Bounds from closed walks for the attractive Hubbard model on a chain with four-rings and four sites per cell at n = 1

Spin-½ electrons move on an infinite one-dimensional lattice with sites A, B, C and D in each cell. Each cell's bonds, with the far end's cell offset in brackets, are of four types:
  α: A–B, A–D
  β: B–C, C–D
  γ: B–B(1), D–D(1)
  δ: C–C(1)
Coordination numbers are 2 for A, and 4 for B, C and D.

  H = −Σ_bonds t T_ij + Σ_sites U d_i,

with T_ij = Σ_σ (c†_iσ c_jσ + h.c.), n_i = n_i↑ + n_i↓ and d_i = n_i↑ n_i↓. Here t = 1 and U = −8. There is n = 1 electron per site, and e is the ground-state energy per site. What do closed walks prove about e and ⟨d⟩?

Bounds are rounded outwards (lower ones down, upper ones up). Gaps come from the printed bounds, as does the percentage after “at least”, which is rounded down.

The Langer–Mattis bound. The lattice is bipartite, so averaging over particle–hole conjugation makes every ⟨n_iσ⟩ = ½. Then b_iσ = (2n_i,−σ − 1)c_iσ has {b, b†} = 1 and ⟨{c, b†}⟩ = 0, so c and b obey Pauli's principle as two orbitals would. Since d = (c†b + b†c)/4 + n_σ/2, H is quadratic in them apart from U/4 per site, and a level ε of the hopping matrix gives the block [[ε, −1], [−1, 0]] for each spin. Filling the negative levels gives
  e ≥ −2 − avg √(ε² + 4),
where avg is the mean over that matrix's spectrum. The Fermi sea in a staggered potential ±Δ, averaged over its sign, has ⟨d_i⟩ = ¼ + m_i², m_i being its staggered shift of ⟨n_i↑⟩. With |U|m² ≥ 2Δm − Δ²/|U|,
  e ≤ −2 + Δ²/8 − avg √(ε² + Δ²).

At wave number k the levels solve ε⁴ + (6 cos k)ε³ + (2 + 6 cos 2k)ε² − (6 cos k − 2 cos 3k)ε − 4 − 4 cos 2k = 0. Let w count the walks of j steps to each site. Then Σw², averaged over the start, is M_2j = avg ε^2j.
  From A, by j:
    1: 1 on B, D. Σw² = 2.
    2: 2 on A, C; 1 on B(−1), D(−1), B(1), D(1). Σw² = 12.
    3: 6 on B, D; 4 on C(−1), C(1); 2 on A(−1), A(1); 1 on B(−2), D(−2), B(2), D(2). Σw² = 116.
    4: 20 on C; 13 on B(−1), D(−1), B(1), D(1); 12 on A; 6 on C(−2), C(2); 2 on A(−2), A(2); 1 on B(−3), D(−3), B(3), D(3). Σw² = 1304.
    5: 58 on B, D; 52 on C(−1), C(1); 26 on A(−1), A(1); 22 on B(−2), D(−2), B(2), D(2); 8 on C(−3), C(3); 2 on A(−3), A(3); 1 on B(−4), D(−4), B(4), D(4). Σw² = 15564.
  From B (and likewise D), by j:
    1: 1 on B(−1), A, C, B(1). Σw² = 4.
    2: 4 on B; 2 on C(−1), D, C(1); 1 on B(−2), A(−1), A(1), B(2). Σw² = 32.
    3: 10 on C; 8 on B(−1), B(1); 6 on A; 5 on D(−1), D(1); 3 on C(−2), C(2); 1 on B(−3), A(−2), A(2), B(3). Σw² = 336.
    4: 32 on B; 26 on C(−1), D, C(1); 13 on B(−2), A(−1), A(1), B(2); 9 on D(−2), D(2); 4 on C(−3), C(3); 1 on B(−4), A(−3), A(3), B(4). Σw² = 3926.
    5: 110 on C; 84 on B(−1), B(1); 74 on D(−1), D(1); 58 on A; 52 on C(−2), C(2); 22 on A(−2), A(2); 19 on B(−3), B(3); 14 on D(−3), D(3); 5 on C(−4), C(4); 1 on B(−5), A(−4), A(4), B(5). Σw² = 48072.
  From C, by j:
    1: 1 on C(−1), B, D, C(1). Σw² = 4.
    2: 4 on C; 2 on B(−1), D(−1), A, B(1), D(1); 1 on C(−2), C(2). Σw² = 38.
    3: 10 on B, D; 9 on C(−1), C(1); 4 on A(−1), A(1); 3 on B(−2), D(−2), B(2), D(2); 1 on C(−3), C(3). Σw² = 432.
    4: 38 on C; 26 on B(−1), D(−1), B(1), D(1); 20 on A; 16 on C(−2), C(2); 6 on A(−2), A(2); 4 on B(−3), D(−3), B(3), D(3); 1 on C(−4), C(4). Σw² = 5198.
    5: 110 on B, D; 106 on C(−1), C(1); 52 on B(−2), D(−2), A(−1), A(1), B(2), D(2); 25 on C(−3), C(3); 8 on A(−3), A(3); 5 on B(−4), D(−4), B(4), D(4); 1 on C(−5), C(5). Σw² = 64376.
Carried on to j = 6, this gives M_2 = (2 + 2 × 4 + 4)/4 = 3.5, M_4 = (12 + 2 × 32 + 38)/4 = 28.5, M_6 = (116 + 2 × 336 + 432)/4 = 305, M_8 = (1304 + 2 × 3926 + 5198)/4 = 3588.5, M_10 = 44021 and M_12 = 552573.

In x = ε², the square root has negative even derivatives and positive odd ones. So Gauss's quadrature overestimates its mean, and Radau's, with an extra node at x = 0, underestimates it.
  One Gauss node, at M_2: e ≥ −2 − √(3.5 + 4) ≥ −4.7387.
  One Radau node, at M_4/M_2 = 57/7 with weight M_2²/M_4 = 49/114, and Δ = 3.6: −2 + 1.62 − (65/114) × 3.6 − (49/114)√(57/7 + 12.96) gives e ≤ −4.4071.
More nodes are zeros of the orthogonal polynomials P_(j+1) = εP_j − a_j P_(j−1), with a_j = 3.5, 65/14, 2042/455, 167244/66365, ≈3.8188, ≈3.2906. Numbers marked ≈ are rounded from exact fractions, which the later steps use. An equation with ≈ has rounded coefficients, and the nodes solve the exact one. Each sum is of weight × square root, and its bound is certified from unrounded values.
  Gauss, to M_6: 65x² − 821x + 1021 = 0 at 1.39844 and 11.23233; 0.78629 × 2.32345 + 0.21371 × 3.90286 ≈ 2.66099, so e ≥ −4.6610.
  Radau, to M_8, Δ = 3.6: 1021x² − 15469x + 36989 = 0 at 2.97555 and 12.17528; 0.32296 × 3.60000 + 0.51557 × 3.99194 + 0.16147 × 5.01351 ≈ 4.03031, so e ≤ −4.4103.
  Gauss, to M_10: x³ − 18.97x² + 84.463x − 59.985 ≈ 0 at 0.87376, 5.41285 and 12.68305; 0.63085 × 2.20766 + 0.23839 × 3.06804 + 0.13076 × 4.08449 ≈ 2.65818, so e ≥ −4.6582.
  Radau, to M_12, Δ = 3.6: x³ − 22.26x² + 134.32x − 179.2 ≈ 0 at 1.85906, 7.43269 and 12.96846; 0.21485 × 3.60000 + 0.52935 × 3.84955 + 0.14478 × 4.51583 + 0.11102 × 5.09200 ≈ 4.03033, so e ≤ −4.4103.
Walks of 16, 24 or 32 steps give −4.6580 ≤ e ≤ −4.4103, in <0.1 s. By Radau's rule the lower formula is at most −4.6579.

Anderson's bound instead spreads one cell of H − μN over equivalent terms of an operator h on the sites B0 C0 A1 B1 C1 B2, numbered from 1, and takes its lowest level over all particle numbers. Sites are named by position, so B1 is site B of cell 1. The best weights, at μ = −4, round to
  h = −2 T_34 − 0.42 T_12 − 1.58 T_45 − 1.08 T_14 − 0.92 T_46 − T_25 − 8 d_3 + 0.03 d_1 − 16.07 d_4 + 0.04 d_6 − 3.23 d_2 − 4.77 d_5 + 4 n_3 − 0.01 n_1 + 8.03 n_4 − 0.02 n_6 + 1.61 n_2 + 2.39 n_5.
With 0, 1, 2, … electrons the lowest levels are about 0.00, −0.44, −2.24, −2.31, −2.919, −2.915, −2.911, −2.905, −2.902, −2.30, −2.23, −0.45, 0.00. The proved minimum gives e ≥ [−2.9186 − 4 × 4]/4 ≥ −4.7297. A separate certificate, not shown, has less rounded coefficients, and its own minimum over all particle numbers gives −4.7276.
Below, U varies, and the best bounds' gap is relative to U/2 minus the upper bound.
U | Langer–Mattis | cluster | upper bound | gap
−2 | −2.1928 | −2.4629 | −2.0782 | 11%
−4 | −2.9474 | −3.1341 | −2.7184 | 32%
−8 | −4.6580 | −4.7276 | −4.4103 | 60%
−16 | −8.3949 | −8.3954 | −8.2149 | 84%
−32 | −16.2124 | −16.2005 | −16.1088 | 84%
The cluster is better at U = −32. At large |U| the two formulas tend to U/2 − 7/|U| and U/2 − 3.5/|U|.

At U = −8, a matrix-product state of bond dimension 100 improves the upper bound to −4.4738, so at least 25% of the gap between the two 32-step bounds lies on the upper side. Thus −4.6580 ≤ e ≤ −4.4738. The lower bound comes from walks of 32 steps, by a separate certificate that is not shown. Since e is concave in U with slope ⟨d⟩, the chord to U = −4 gives ⟨d⟩ ≥ (−2.9474 + 4.4738)/4 ≥ 0.381, and that to U = −32 gives ⟨d⟩ ≤ (−4.4738 + 16.2005)/24 ≤ 0.489. Uncertified, the lower formula's slope is 0.448, and the best trial state has 0.450.